Glauber dynamics of the Ising model with mixed couplings in a field on the sawtooth chain

Every site of the sawtooth chain (each base site has 2 base bonds and 2 slanted bonds; each tip site has 2 slanted bonds) has a spin + or −. A configuration's weight has a factor 3 per base bond with equal spins, 3/4 per slanted bond with equal spins and 5 per +. At rate 1 each site is redrawn given the rest. Bound the generator's least nonzero decay rate Δ, for all large periodic systems whose length is a multiple of 6 cells.

All bounds and ranges are rounded outwards (lower limits down, upper ones up). The percentage width comes from the printed bounds.

Dobrushin's bound. A one-site difference between two coupled copies heals at rate 1. It spreads to a neighbour no faster than its influence, the total variation by which it changes that neighbour's law. So Δ ≥ 1 − Σ influence. Throughout, outside neighbours are treated as independent, even if shared or adjacent, which only adds cases. A site's law, as one neighbour (the partner) changes, with one row for each value of its odds:
other neighbours | odds +:− without the partner | P(+) if the partner is +, − | influence (decimals rounded up)
base site, base bond (largest only):
base +, slanted ++ | 135:16 | 405/421, 45/61 | 0.2243
base +, slanted +− | 15:1 | 45/46, 5/6 | 10/69
base −, slanted ++ | 15:16 | 45/61, 5/21 | 640/1281
base −, slanted +− | 5:3 | 5/6, 5/14 | 10/21
base −, slanted −− | 80:27 | 80/89, 80/161 | 0.4020
base site, slanted bond (largest only):
base ++, slanted + | 135:4 | 405/421, 45/46 | 315/19366
base +−, slanted + | 15:4 | 45/61, 5/6 | 35/366
base +−, slanted − | 20:3 | 5/6, 80/89 | 35/534
base −−, slanted + | 5:12 | 5/21, 5/14 | 5/42
base −−, slanted − | 20:27 | 5/14, 80/161 | 45/322
tip site, slanted bond:
slanted + | 15:4 | 45/61, 5/6 | 35/366
slanted − | 20:3 | 5/6, 80/89 | 35/534
With the largest influences rounded up, weighting base and tip sites 7:2 multiplies each term by the neighbour's weight over the site's, and 1 − max(2·0.4997 + (4/7)·35/366, 7·45/322) is about −0.054, so it fails.

Pairs. Minus the generator is a sum H of projectors hₓ = 1 − (conditional average over site x), which commute unless adjacent, so H² ≥ H + Σ{h,h′} over bonds. Also {h,h′} ≥ −c(th + h′/t) for any t > 0, with c the two sites' maximal correlation given the rest. The largest distinct values:
bond | their odds without each other | joint weights | c²
base | 15:16, 15:16 | [[225,80], [80,256]] | 51200²/(305·336·305·336) = 0.24961
base | 15:16, 5:3 | [[225,45], [80,144]] | 28800²/(270·224·305·189) = 0.23791
base | 15:16, 80:27 | [[3600,405], [1280,1296]] | 0.20083
base | 5:3, 5:3 | [[25,5], [5,9]] | 200²/(30·14·30·14) = 100/441
slanted | 15:4, 15:4 | [[225,80], [80,16]] | 2800²/(305·96·305·96) = 0.00914
slanted | 5:12, 15:4 | [[225,80], [720,144]] | 25200²/(305·864·945·224) = 25/2196
slanted | 20:27, 15:4 | [[225,80], [405,81]] | 14175²/(305·486·630·161) = 75/5612
slanted | 20:27, 20:3 | [[400,80], [720,81]] | 25200²/(480·801·1120·161) = 75/8188
So c ≤ 0.4997 on base bonds and 0.1157 on slanted bonds. Then weighting base and tip sites 4:1 multiplies each term by the neighbour's weight over the site's, and 1 − max(2·0.4997 + (1/2)·0.1157, 8·0.1157) is about −0.057, so it fails.

The coefficient of h may depend on the other sites, which h leaves alone. An exact check shows {h,h′} + ah + a′h′ ≥ 0 with these a, listed by the site's odds without its partner, for partner +, −:
base site, base bond: 135:16 → 0.4, 0.11; 15:1 → 0.35, 0.05; 80:3 → 0.38, −0.01; 15:16 → 0.66, 0.38; 80:27 → 0.62, 0.23; 5:3 → 0.61, 0.34
base site, slanted bond: 135:4 → 0, 0.09; 60:1 → 0.01, 0.02; 15:4 → 0.01, 0.13; 20:3 → 0.01, 0.09; 5:12 → 0.02, 0.09; 20:27 → 0.01, 0.16
tip site, slanted bond: 15:4 → 0.39, 0.37; 20:3 → 0.41, 0.39
Over its bonds, a site's a add up, for example, to 2·0.4 + 2·0 = 0.8 amid base ++, slanted ++ (base); 2·0.35 + 0.09 + 0.01 = 0.8 amid base ++, slanted +− (base); 0.11 + 0.66 + 2·0.01 = 0.79 amid base +−, slanted ++ (base); 0.05 + 0.61 + 0.13 + 0.01 = 0.8 amid base +−, slanted +− (base); 2·0.38 + 2·0.02 = 0.8 amid base −−, slanted ++ (base); 2·0.34 + 0.09 + 0.01 = 0.78 amid base −−, slanted +− (base); 0.37 + 0.41 = 0.78 amid slanted +− (tip). The largest possible sum is 0.8, so Δ ≥ 0.2.

Clusters. A semidefinite program shares the products in H² among the bonds and the connected sets of k sites, so that each set's Σb{h,h′} + Σah is ≥ 0 for every boundary. Then Δ ≥ 1 − Σa, summed over the sets that contain a site.
k | shapes | boundary cases | Δ ≥ (each a constant) | Δ ≥ (each a depends on the neighbours) | unknowns in the latter | seconds
2 | 2 | 33 | fails (≈ −0.050) | 0.228 | 28 | 0.03
3 | 4 | 163 | 0.128 | 0.381 | 122 | 0.2
4 | 5 | 448 | 0.239 | 0.438 | 230 | 5
Without the positive products of non-neighbours, k = 4 gives 0.256.

Upper bound. Δ ≤ ⟨H²⟩/⟨H⟩ for any test function. Take Σεₓuₓ, with u = 1, −1 on +, − and ε changing sign across slanted bonds only, of size 4:1 on base and tip sites. With dₓ = hₓuₓ, the ratio is 1 + 2Σ_bonds Re(ε*ε′)⟨dd′⟩/Σ_sites |ε|²⟨d²⟩. Each average lies between its extremes over all boundary conditions of a surrounding patch:
patch | ⟨d²⟩ base | ⟨d²⟩ tip | ⟨dd′⟩ base | ⟨dd′⟩ slanted | Δ ≤
7 sites (0.02 s) | 0.155 to 0.341 | 0.715 to 0.755 | −0.106 to −0.032 | 0.0138 to 0.0296 | 0.800
10 sites (0.02 s) | 0.166 to 0.216 | 0.742 to 0.754 | −0.0543 to −0.0345 | 0.0149 to 0.0191 | 0.682
14 sites (0.05 s) | 0.171 to 0.184 | 0.749 to 0.753 | −0.0419 to −0.0372 | 0.0153 to 0.0164 | 0.612
20 sites (0.8 s) | 0.173 to 0.175 | 0.7512 to 0.7516 | −0.0387 to −0.038 | 0.01545 to 0.01556 | 0.589
Per cell, the last is 1 + (−32·0.038 − 16·0.01545)/(16·0.175 + 0.7516). So 0.438 ≤ Δ ≤ 0.589, a width of 26% of the upper bound.